Particular solutions in a convex heptagon

The vertices are A(5, 0), B(7, 1), C(10, 4), D(6, 9), E(1, 6), F(0, 4) and G(2, 1), anticlockwise. Enclose the lowest eigenvalues of the continuum −∇² with hard walls.

Bounds are rounded outwards (lower ones down, upper ones up), and the relative error ε is rounded up.

In polar coordinates about a corner, with θ = 0 on the next side and continuous across the polygon, write [ν] = J_ν(0.596r) sin νθ. If ν is a multiple of 180°/angle, this vanishes on both adjacent sides. The sum u of the terms below solves −∇²u = 0.596²u exactly, and is fitted to be small on the walls. Every fit starts from an accurate finite-element estimate of the level.

corner | angle | terms | r, θ at (5, 4) | value there
A | 135° | 2.2[4/3] + 5.23[8/3] | 4.000, 63.4° | 1.4411
B | 161.57° | 1.02[1.114] − 1.07[2.228] − 9.59[3.342] | 3.606, 78.7° | 1.5268
C | 96.34° | −6.26[1.868] − 5.45[3.737] | 5.000, 51.3° | −2.8929
D | 97.70° | −3.23[1.842] + 2.72[3.685] | 5.099, 47.7° | −1.5558
E | 147.53° | 0.96[1.220] − 4.03[2.440] − 4.97[3.660] | 4.472, 90.0° | 1.7447
F | 119.74° | −0.13[1.503] − 1.98[3.006] | 5.000, 56.3° | −0.1742
G | 142.13° | 1.32[1.266] + 0.31[2.533] − 2.27[3.799] | 4.243, 63.4° | 0.9110

side | u at its midpoint, corner by corner | proved bound on its size along the side
AB | −0.1133 − 0.5399 + 1.4160 − 0.8519 + 0.0929 = 0.0038 | 0.0068
BC | 0.879 − 1.347 + 1.295 − 0.414 − 0.412 = 0.001 | 0.022
CD | 2.176 − 2.882 − 0.278 + 0.501 + 0.468 = −0.015 | 0.022
DE | −0.8895 + 3.3787 − 2.8919 + 0.4577 − 0.0604 = −0.0054 | 0.0100
EF | −2.1406 + 1.0567 + 0.9849 + 0.1396 − 0.0301 = 0.0105 | 0.013
FG | −0.7404 − 1.7797 + 2.4304 + 1.0577 − 0.9608 = 0.0072 | 0.016
GA | −0.4017 + 1.1633 + 0.7841 − 1.1902 − 0.3493 = 0.0062 | 0.015

On the disc of radius 3.5 about (5, 4), the angular mean of u is 1.0007 J₀(0.596r), whose square integrates to 1.0007²π×3.5²(J₀² + J₁²), with J₀ = 0.1746 and J₁ = 0.5697 at the rim. So ‖u‖ ≥ 3.69. Then ε = (wall maximum)√area/‖u‖ ≤ 0.022√53.5/3.69 ≤ 0.044, and Moler–Payne puts a level between 0.596²/(1 ± ε), in [0.340, 0.372]. It is λ₁, since finite elements prove λ₂ ≥ 0.831. Longer sums, with the wavenumber refitted, give:

terms | relative error ε | lower | upper | time
24 | 0.0030 | 0.3549 | 0.3571 | 0.4 s
32 | 0.00072 | 0.35575 | 0.35627 | 0.4 s
40 | 5.6×10⁻⁵ | 0.355988 | 0.356029 | 0.5 s
48 | 6.8×10⁻⁶ | 0.3560063 | 0.3560113 | 0.6 s

With one corner left out and all 40 terms placed at the others, ε is 0.014 without B (ν = 1.114), 0.014 without G (ν = 1.266), 0.013 without E (ν = 1.220), 0.012 without A (ν = 4/3), 0.0046 without F (ν = 1.503), 0.0013 without D (ν = 1.842) and 0.0011 without C (ν = 1.868).

Higher levels are enclosed in the same way, and numbered by finite-element bounds on their neighbours.

level | the one before ≤ | the next ≥ | ε, 48 terms | enclosure
2 | 0.357 | 0.945 | 1.8×10⁻⁵ | 0.839102 to 0.839133
3 | 0.840 | 1.45 | 6.3×10⁻⁶ | 0.954805 to 0.954818
4 | 0.955 | 1.61 | 6.9×10⁻⁵ | 1.47968 to 1.47989